Casimir bounds for Mn₈ as a butterfly with four outer sites

All 8 sites are Mn³⁺ (s = 2). H = Σ J Sᵢ·Sⱼ over 13 bonds (model values, cm⁻¹):
J = 20 on 1–3, 1–4, 1–5, 1–6, 2–3, 2–4, 2–7, 2–8
J = 4 on 1–2, 3–5, 3–7, 4–6, 4–8
Bound E₀, the lowest of its 390,625 energies, by splitting H into solvable pieces.

Bounds are rounded outwards (lower ones down, upper ones up). Gaps, the slack and its shares come from the printed numbers.

If H is a sum of pieces, E₀ is at least the sum of their lowest eigenvalues. S(A) sums the spins on the sites A, so S(A)² = Σ s(s+1) + 2Σ Sᵢ·Sⱼ. Two such spins of sizes a and b, coupled to c (written a ⊗ b → c), have S(A)·S(B) = [c(c+1) − a(a+1) − b(b+1)]/2. Images are under the 4 symmetries generated by (3 4)(5 6)(7 8) and (1 2)(5 7)(6 8).

Minimizing each bond, E₀ ≥ −5×4×2×(2 + 1) − 8×20×2×(2 + 1) = −1080. That would need S₁·S(2…6) = −5×6 = −30, below its minimum −22.

A star is a site with some of its neighbours. A linear program shares the couplings among stars:
  2 S₁·S(2…6) ≥ −2×2×(10 + 1) = −44; likewise S₂·S(1,3,4,7,8)
  18 S₁·S(3,4,5,6) ≥ −18×2×(8 + 1) = −324; likewise S₂·S(3,4,7,8)
  4 S₃·S(5,7) ≥ −4×2×(4 + 1) = −40; likewise S₄·S(6,8)
Pairs in several pieces get their full J: 2×2 = 4 on 1–2; 18 + 2 = 20 on 1–3, 1–5 (and pairs equivalent by symmetry). So E₀ ≥ −2×44 − 2×324 − 2×40 = −816. No weights do better: ⟨Sᵢ·Sⱼ⟩ = −4 on 1–2, 1–3, 1–4, 2–3, 2–4; −5 on 1–5, 1–6, 2–7, 2–8, 3–5, 3–7, 4–6, 4–8 obeys all such inequalities at this energy. But it makes S(1,3,5)² = 18 + 2×(−4 − 2×5) = −10, below its minimum 0.

Adding triangles:
  12 S₁·S(3,4,5,6) ≥ −12×2×(8 + 1) = −216; likewise S₂·S(3,4,7,8)
  2 S₁·S(3,5,6) ≥ −2×2×(6 + 1) = −28; likewise S₁·S(4,5,6), S₂·S(3,7,8) and S₂·S(4,7,8)
  S(1,2,3)² ≥ 0; likewise S(1,2,4)²
  2 S(1,3,5)² ≥ 0; likewise S(1,4,6)², S(2,3,7)² and S(2,4,8)²
Pairs in several pieces get their full J: 2×2 = 4 on 1–2; 12 + 4 + 2×2 = 20 on 1–3, 1–5 (and pairs equivalent by symmetry). Subtract the squares' s(s+1) terms, 30×6 = 180. So E₀ ≥ −2×216 − 4×28 − 180 = −724. Bicliques such as S(1,2)·S(3,4) gain nothing.

S(A)², S(B)² and S(A)·S(B) commute, so mixed pieces are solvable too, bonded or not:
  2 S₁·S(2…6) + 0.3 S(2…6)² is least at 2 ⊗ 6 → 4: 2×(−14) + 0.3×42 = −15.4 [2 images]
  16.05 S₁·S(3,4,5,6) + 1.875 S(3,4,5,6)² is least at 2 ⊗ 8 → 6: 16.05×(−18) + 1.875×72 = −153.9 [2 images]
  −0.6 S₅·S(2,3,4,7) + 0.125 S(2,3,4,7)² is least at 2 ⊗ 4 → 6: −0.6×8 + 0.125×20 = −2.3 [4 images]
  0.85 S₁·S(3,5,6) ≥ −0.85×2×(6 + 1) = −11.9; likewise S₁·S(4,5,6), S₂·S(3,7,8) and S₂·S(4,7,8)
  −4 S₃·S(6,8) + 0.6 S(6,8)² is least at 2 ⊗ 4 → 6: −4×8 + 0.6×20 = −20 [2 images]
  −9.7 S₃·S₄ ≥ −9.7×2×2 = −38.8
  −4.35 S₅·S₆ ≥ −4.35×2×2 = −17.4; likewise S₇·S₈
Pairs in several pieces get their full J: 2×2 = 4 on 1–2; 16.05 + 2 + 0.85 + 0.6 + 2×0.25 = 20 on 1–3; 16.05 + 2 + 2×0.85 + 0.25 = 20 on 1–5; 0.6 − 0.6 = 0 on 1–7; 2×3.75 + 2×0.6 + 4×0.25 − 9.7 = 0 on 3–4; 3.75 + 0.6 + 0.25 − 0.6 = 4 on 3–5; 3.75 + 0.6 + 0.25 − 0.6 − 4 = 0 on 3–6; 3.75 + 0.6 − 4.35 = 0 on 5–6; 1.2 − 2×0.6 = 0 on 5–7 (and pairs equivalent by symmetry). Subtract the squares' s(s+1) terms, 22.4×6 = 134.4. So E₀ ≥ −2×15.4 − 2×153.9 − 4×2.3 − 4×11.9 − 2×20 − 38.8 − 2×17.4 − 134.4 = −643.4.

Any state's mean energy bounds E₀ from above. A collinear state with 3…8 down frustrates 1–2, 3–5, 3–7, 4–6, 4–8 and gives −8×80 + 5×16 = −560. In a coupled state Sᵢ acts as gᵢS(A) (projection theorem), with g = 1 at first. Joining A to B adds the energy K times the product S(A)·S(B), where K = Σ J gᵢgⱼ over the bonds between them:
  Align S(3,4,7,8) to 8: g = 1/4, inner bonds 2×4×4 = 32.
  Align S(5,6) to 4: g = 1/2.
  S₂ with S(3,4,7,8), 2 ⊗ 8 → 6: product (42 − 6 − 72)/2 = −18, K = 4×20×(1/4) = 20, energy −360; g scales by (6 − 18)/42 = −2/7 and 9/7.
  S(2,3,4,7,8) with S(5,6), 6 ⊗ 4 → 10: product (110 − 42 − 20)/2 = 24, K = 2×4×(9/28)×(1/2) = 9/7, energy 216/7; g scales by (42 + 24)/110 = 3/5 and 2/5.
  S₁ with S(2…8), 2 ⊗ 10 → 8: product (72 − 6 − 110)/2 = −22, K = 4×(−6/35) + 2×20×(27/140) + 2×20×(1/5) = 526/35, energy −11572/35.
So E₀ ≤ 32 − 360 + 216/7 − 11572/35 = −21972/35, with S = 8.

method | certified E₀ | relative gap to −638.90
13 bonds | ≥ −1080.00 | 69%
+ 78 stars | ≥ −816.00 | 28%
+ 6 triangles | ≥ −724.00 | 13%
+ 5 bicliques | ≥ −724.00 | 13%
17 pieces as above | ≥ −643.40 | 0.70%
best mixed pieces found (0.1 s) | ≥ −641.64 | 0.43%
SDP, ⟨O†O⟩ ≥ 0 for O linear in the spins (10 moments, <0.1 s) | ≥ −840.01 | 31%
SDP, O quadratic (128 moments, 0.1 s) | ≥ −639.24 | 0.053%
collinear | ≤ −560.00 | 12%
coupled | ≤ −627.77 | 1.7%
matrix-product state (45 multiplets kept, S = 8, 1 s) | ≤ −638.90 | 0

Uncertified ⟨Sᵢ·Sⱼ⟩, averaged over images, in the matrix-product state (coupled state in brackets): 3.48 (3.77) on 1–2, −4.39 (−4.37) on 1–3, −4.54 (−4.45) on 1–5, 3.89 (3.93) on 3–5. The last split's slack, −638.9 + 643.4 = 4.5, divides among its pieces by how far their means in that state (from unrounded correlations) exceed their minima:
piece | mean | minimum | share with images
0.85 S₁·S(3,5,6) | −11.46 | −11.9 | 39%
−4 S₃·S(6,8) + 0.6 S(6,8)² | −19.42 | −20 | 26%
2 S₁·S(2…6) + 0.3 S(2…6)² | −15.06 | −15.4 | 15%
16.05 S₁·S(3,4,5,6) + 1.875 S(3,4,5,6)² | −153.595 | −153.9 | 14%
−0.6 S₅·S(2,3,4,7) + 0.125 S(2,3,4,7)² | −2.230 | −2.3 | 6%
−9.7 S₃·S₄ | −38.79999 | −38.8 | <0.5%
−4.35 S₅·S₆ | −17.399997 | −17.4 | <0.5%